Symmetry sectors of the t–J model on a tetrahedron

The bonds ⟨ij⟩ are 1–2, 1–3, 1–4, 2–3, 2–4, 3–4. N electrons, at most one to a site, hop with amplitude −t and interact by Σ J(Sᵢ·Sⱼ − nᵢnⱼ/4). Enclose the lowest eigenvalue E₀, and find its symmetry, for
  (a) N = 2; t = 1; J = 4
  (b) N = 2; t = 3; J = 1

(a) Label an empty site 0, and order the creation operators by site, ↑ before ↓. A symmetry relabels them, and reordering gives a sign. Take Sᶻ = 0, which every multiplet has. Split the 12 states by their signs under the site swap (1 2)(3 4), the site swap (1 3)(2 4) and ↑ ↔ ↓. In a sector, the amplitudes of a few configurations fix the rest, and each row below gives Hψ at one of them. Sector (+ + +) is empty.

Sector (+ + −), on ↑↓00, ↑0↓0, ↑00↓: [[−4, −2, −2], [−2, −4, −2], [−2, −2, −4]]. Its characteristic polynomial is x³ + 12x² + 36x + 32 = (x + 2)²(x + 8). The lowest root is −8.

Sector (+ − +), on ↑0↓0, ↑00↓: [[0, −2], [−2, 0]]. Each diagonal entry, less the sizes of the rest of its row, gives the start of a Gershgorin disc: −2, −2. So no level is below −2.

Sector (+ − −), on ↑↓00: one level, −4.

Sector (− + +), on ↑↓00, ↑00↓: [[0, −2], [−2, 0]]. Gershgorin's discs start at −2, −2. So no level is below −2.

Sector (− + −), on ↑0↓0: one level, −4.

Sector (− − +), on ↑↓00, ↑0↓0: [[0, −2], [−2, 0]]. Gershgorin's discs start at −2, −2. So no level is below −2.

Sector (− − −), on ↑00↓: one level, −4.

So E₀ = −8, in sector (+ + −). Every level of the other sectors is at least 4.00 higher. Under ↑ ↔ ↓, total spin S has the sign (−1)^(N/2 − S), and only S = 0 and 1 occur. The spin is 0.

(b) Split the 12 states by their signs under the site swap (1 2)(3 4), the site swap (1 3)(2 4) and ↑ ↔ ↓. Sector (+ + +) is empty.

Sector (+ + −), on ↑↓00, ↑0↓0, ↑00↓: [[−1, −6, −6], [−6, −1, −6], [−6, −6, −1]]. Its polynomial is x³ + 3x² − 105x + 325 = (x − 5)²(x + 13). The lowest root is −13.

Sector (+ − +), on ↑0↓0, ↑00↓: [[0, −6], [−6, 0]]. Gershgorin's discs start at −6, −6. So no level is below −6.

Sector (+ − −), on ↑↓00: one level, −1.

Sector (− + +), on ↑↓00, ↑00↓: [[0, −6], [−6, 0]]. Gershgorin's discs start at −6, −6. So no level is below −6.

Sector (− + −), on ↑0↓0: one level, −1.

Sector (− − +), on ↑↓00, ↑0↓0: [[0, −6], [−6, 0]]. Gershgorin's discs start at −6, −6. So no level is below −6.

Sector (− − −), on ↑00↓: one level, −1.

So E₀ = −13, in sector (+ + −). Every level of the other sectors is at least 7.00 higher. The spin is 0.